Bose–Bose mixture on the square lattice at filling 1 + 1

Each site of the infinite square lattice holds any number of bosons a and b, with n = n_a + n_b. A site has 4 neighbours.
H = −Σ_⟨ij⟩ K_ij + Σ u_i, with K_ij = a_i†a_j + b_i†b_j + h.c. and u = 2n_a(n_a − 1) + 2n_b(n_b − 1) + 2n_a n_b.
Bound e, the lowest energy per site at mean density ⟨n_a⟩ = 1 and ⟨n_b⟩ = 1.

Bounds and percentage ranges are rounded outwards (lower ends down, upper ends up). Gaps and other percentages come from the printed numbers.

Anderson's bound writes H as a sum of overlapping cluster Hamiltonians h, each at least its lowest level. Single bonds need no chemical potential here. Each h conserves N = Σ n, so small N can be diagonalized (levels at or near the minimum are rounded down, to certified floors). For the tail of large N, h is bounded by a sum of one-site floors, since ±K_ij ≤ n_i + n_j, and minimizing over the composition gives u ≥ (3/2)n² − 2n.
A bond has h = −K₁₂ + ¼(u₁ + u₂). On |ab, ab⟩, |a², b²⟩, |ab², a⟩, |a²b, b⟩, |a²b², 0⟩ (symmetrized) it is [1, 0, −2, −2, 0; 0, 2, −√2, −√2, 0; −2, −√2, 2, 0, −√2; −2, −√2, 0, 2, −√2; 0, 0, −√2, −√2, 4]. For N = 0…6 the lowest levels, with their (N_a, N_b), are 0, −1 (1, 0), −1.766 (1, 1), −2.082 (2, 1), −2.1519 (2, 2), −1.742 (3, 2), −1.085 (3, 3). For whole n the floor is 0.375n² − 1.5n ≥ n − 4.125 on each end, so h ≥ N − 8.25, which is at least −1.25 from N = 7 on. So e ≥ 2 × (−2.1519) ≥ −4.304.

Trial states bound e from above. The best Gutzwiller product of one-site states that was found has probabilities P(0), P(1), … ≈ 0.049, 0.267, 0.395, 0.222, 0.058, 0.008, 0.001, <0.001, … with |⟨a⟩| = 0.96 and |⟨b⟩| = 0.96. From its unrounded amplitudes, on-site energy 4.2373 and hopping −7.3681 give e ≤ −3.130. Products of clusters of 2 sites, holding 1/4 of the bonds, give −3.153.

In the table, a cluster's bonds first have equal weights within a class, each with its share of its ends. Then each u, n_a, n_b and bond gets its own weight. The chemical potential is optimized for every entry. Sectors up to the listed N are certified one by one, on symmetric states, which hold the lowest level by Perron–Frobenius. Gaps from the reweighted bounds to −3.153 are relative to T = 7.37, the size of the hopping energy in the cluster product.
clusters | sites | N ≤ | states in the largest sector | e ≥ (equal) | e ≥ (reweighted) | gap | seconds
bonds | 2 | 18 | 50 | −4.304 | −4.304 | 16% | 0.6
pairs of adjacent bonds | 3 | 11 | 300 | −3.889 | −3.871 | 9.7% | 1
4-rings | 4 | 14 | 1900 | −3.702 | −3.702 | 7.4% | 2

At the optimum the 4-site cluster has N = 8, and P(n) ≈ 0.036, 0.255, 0.433, 0.229, 0.044, 0.003, <0.001, …, against 0.048, 0.266, 0.397, 0.223, 0.057, 0.008, 0.001, <0.001, … in the cluster product. Thus −3.702 ≤ e ≤ −3.153, and the Gutzwiller bound is too high by 0.31% to 7.8% of T.

With the hopping scaled by s, using reweighted pairs of adjacent bonds:
s | e ≥ | Gutzwiller e ≤
1/4 | 1.371 | 1.799
1/2 | −0.184 | 0.387
3/4 | −1.988 | −1.320
5/4 | −5.791 | −4.994
3/2 | −7.732 | −6.891
2 | −11.652 | −10.741
As e is concave in s, the true hopping energy at s = 1 is at least (−11.652 + 3.153)/1 = −8.499 and at most (−3.153 − 1.371)/0.75 = −6.032.